XY network of seven spins with a mode that stretches two bonds

With Pauli matrices X, Y, Z, and no cut-off on the quanta, whose energy is the unit,
H = h + a†a + gV(a + a†), g = 0.4,
h = X₁X₂ + Y₁Y₂ + X₂X₃ + Y₂Y₃ + X₂X₆ + Y₂Y₆ + X₂X₇ + Y₂Y₇ + X₃X₄ + Y₃Y₄ + X₃X₅ + Y₃Y₅ + X₃X₆ + Y₃Y₆ + X₄X₅ + Y₄Y₅,
V = X₂X₆ + Y₂Y₆ + X₃X₄ + Y₃Y₄.
Enclose the lowest energy E.

Bounds are rounded outwards (lower ones down, upper ones up). Gaps come from the printed numbers.

h has the lowest level −6.828. With |A|² = A†A, dropping |a + gV|² leaves h − 0.16V² ≥ −8.179, where
V² = 4 − 2(Z₂Z₆ + Z₃Z₄) + 2(X₂X₃X₄X₆ + X₂Y₃Y₄X₆ + Y₂X₃X₄Y₆ + Y₂Y₃Y₄Y₆).
The bound ignores the commutators
C = [h, V] = 2i(X₁Z₂Y₆ − Y₁Z₂X₆ + X₂Z₃Y₄ − Y₂Z₃X₄ − X₂Y₃Z₆ + Y₂X₃Z₆ + Z₂X₃Y₆ − Z₂Y₃X₆ − Z₂X₆Y₇ + Z₂Y₆X₇ − X₃Z₄Y₅ + Y₃Z₄X₅ − Z₃X₄Y₅ + Z₃Y₄X₅ − Z₃X₄Y₆ + Z₃Y₄X₆),
D = [V, C] = −4(X₁X₂ + Y₁Y₂ + X₂X₇ + Y₂Y₇ + X₃X₅ + Y₃Y₅ + X₄X₅ + Y₄Y₅) − 8(X₂X₃ + Y₂Y₃ + X₃X₆ + Y₃Y₆) + 8(X₂Z₃X₄Z₆ + Y₂Z₃Y₄Z₆ + Z₂Z₃X₄X₆ + Z₂Z₃Y₄Y₆),
C†C = 64 + 8(X₁X₃ + Y₁Y₃ − Z₁Z₆ + X₁X₇ + Y₁Y₇ − Z₂Z₃ − Z₂Z₄ + X₂X₅ + Y₂Y₅ + X₃X₄ + Y₃Y₄ − Z₃Z₅ − Z₃Z₆ + X₃X₇ + Y₃Y₇ − Z₄Z₅ − Z₄Z₆ + X₅X₆ + Y₅Y₆ − Z₆Z₇) + 16(X₂X₆ + Y₂Y₆) − 8(X₁Z₂Z₃X₄ + Y₁Z₂Z₃Y₄ − X₁X₂X₃X₆ − X₁Y₂Y₃X₆ − Y₁X₂X₃Y₆ − Y₁Y₂Y₃Y₆ − X₂X₃X₄X₅ − X₂Y₃X₄Y₅ − Y₂X₃Y₄X₅ − Y₂Y₃Y₄Y₅ − X₂X₃Y₄Y₆ − X₂Y₃X₄Y₆ − Y₂X₃Y₄X₆ − Y₂Y₃X₄X₆ + Z₂Z₃X₄X₇ + Z₂Z₃Y₄Y₇ − X₂X₃X₆X₇ − X₂X₃Y₆Y₇ − Y₂Y₃X₆X₇ − Y₂Y₃Y₆Y₇ + X₂Z₄X₅Z₆ + Y₂Z₄Y₅Z₆ + Z₂Z₄X₅X₆ + Z₂Z₄Y₅Y₆ − X₃X₄X₅X₆ − X₃Y₄X₅Y₆ − Y₃X₄Y₅X₆ − Y₃Y₄Y₅Y₆) + 16(X₂X₃X₄X₆ + Y₂Y₃Y₄Y₆ − Z₂X₃X₄Z₆ − Z₂Y₃Y₄Z₆) − 8(X₁Z₂X₃Z₄Y₅Y₆ − X₁Z₂Y₃Z₄X₅Y₆ + X₁Z₂Z₃X₄Y₅Y₆ − X₁Z₂Z₃Y₄X₅Y₆ − Y₁Z₂X₃Z₄Y₅X₆ + Y₁Z₂Y₃Z₄X₅X₆ − Y₁Z₂Z₃X₄Y₅X₆ + Y₁Z₂Z₃Y₄X₅X₆ − Z₂X₃Z₄Y₅X₆Y₇ + Z₂X₃Z₄Y₅Y₆X₇ + Z₂Y₃Z₄X₅X₆Y₇ − Z₂Y₃Z₄X₅Y₆X₇ − Z₂Z₃X₄Y₅X₆Y₇ + Z₂Z₃X₄Y₅Y₆X₇ + Z₂Z₃Y₄X₅X₆Y₇ − Z₂Z₃Y₄X₅Y₆X₇).

Eigenstates have ⟨[H, Va]⟩ = ⟨(C − V)a − gV²⟩ = 0. Adding cg times this and its adjoint turns the square into |a + g(1 − c)V − gcC|², and leaves h − g²[(1 + c²)V² − c(1 − c)D + c²C†C]. Its lowest level, a lower bound on E for any c, is at least −8.118 at c = 0.03, −8.090 at 0.05, −8.066 at 0.1, −8.102 at 0.15 and −8.201 at 0.2 (near the best of eleven values tried, 40 ms in all). For c = 0.1 the operator is
h − 0.1616V² + 0.0144D − 0.0016C†C.

The adiabatic bound works with the coordinate q = (a + a†)/2 instead. The zero-point energy of an oscillator of frequency κ gives a†a ≥ (1 − κ²)q² − (1 − κ)/2, and what is left can be minimized at each q. The lowest level of h + 0.8qV is concave in q, so it lies above its chords, and its slope is at most 3.2 in size. At q = −2, −1.75, …, 2 it is at least −8.89, −8.491, −8.121, −7.783, −7.482, −7.226, −7.022, −6.884, −6.829, −6.954, −7.504, −8.16, −8.841, −9.536, −10.243, −10.959, −11.684. With κ = 0.1 the worst piece is −6.001 − 2.828q + 0.99q² − 0.45, at q ≈ 1.428, so E ≥ −8.471. A finer and wider grid gives −8.469 at κ = 0.1, and a coherent state at q = 1.4375 gives E ≤ −7.998.

Ritz gives −7.136 with 1 quantum, −7.535 with 2, −7.903 with 4 and −8.0159 with 8. From below, E ≥ x if every 128×128 pivot Fₙ = h + n − x − (n + 1)g²VFₙ₊₁⁻¹V is positive, where a completed square shows Fₙ ≥ n/2 for large n. With that and Ritz at 24 quanta, E is in [−8.0177003, −8.0177002] (0.4 s). Relative to the shift from h's level (≈ 1.19) the gaps are 14% (square), 4.1% (commutator) and 38% (adiabatic).

uncertified means | h | V² | D | C†C
lowest level at c = 0 | −6.17 | 12.57 | 15.50 | 44.27
at c = 0.1 | −6.06 | 13.12 | 12.75 | 41.79
Ritz state, with ⟨a†a⟩ ≈ 2.0 | −5.99 | 13.30 | 11.62 | 41.09

As g varies, with the lower bounds on the left:
g | square | commutator (c) | adiabatic (κ) | E | coherent state
0.1 | −6.870 | −6.851 (0.1) | −6.879 (0.9) | [−6.840, −6.839] | −6.828
0.2 | −7.011 | −6.936 (0.1) | −7.054 (0.55) | [−6.885, −6.884] | −6.828
0.3 | −7.374 | −7.258 (0.1) | −7.603 (0.2) | [−7.191, −7.190] | −7.159
0.4 | −8.179 | −8.066 (0.1) | −8.469 (0.1) | [−8.018, −8.017] | −7.998
0.6 | −10.896 | −10.786 (0.05) | −11.202 (0.05) | [−10.729, −10.728] | −10.712
0.8 | −15.028 | −14.925 (0.05) | −15.373 (0.05) | [−14.882, −14.881] | −14.872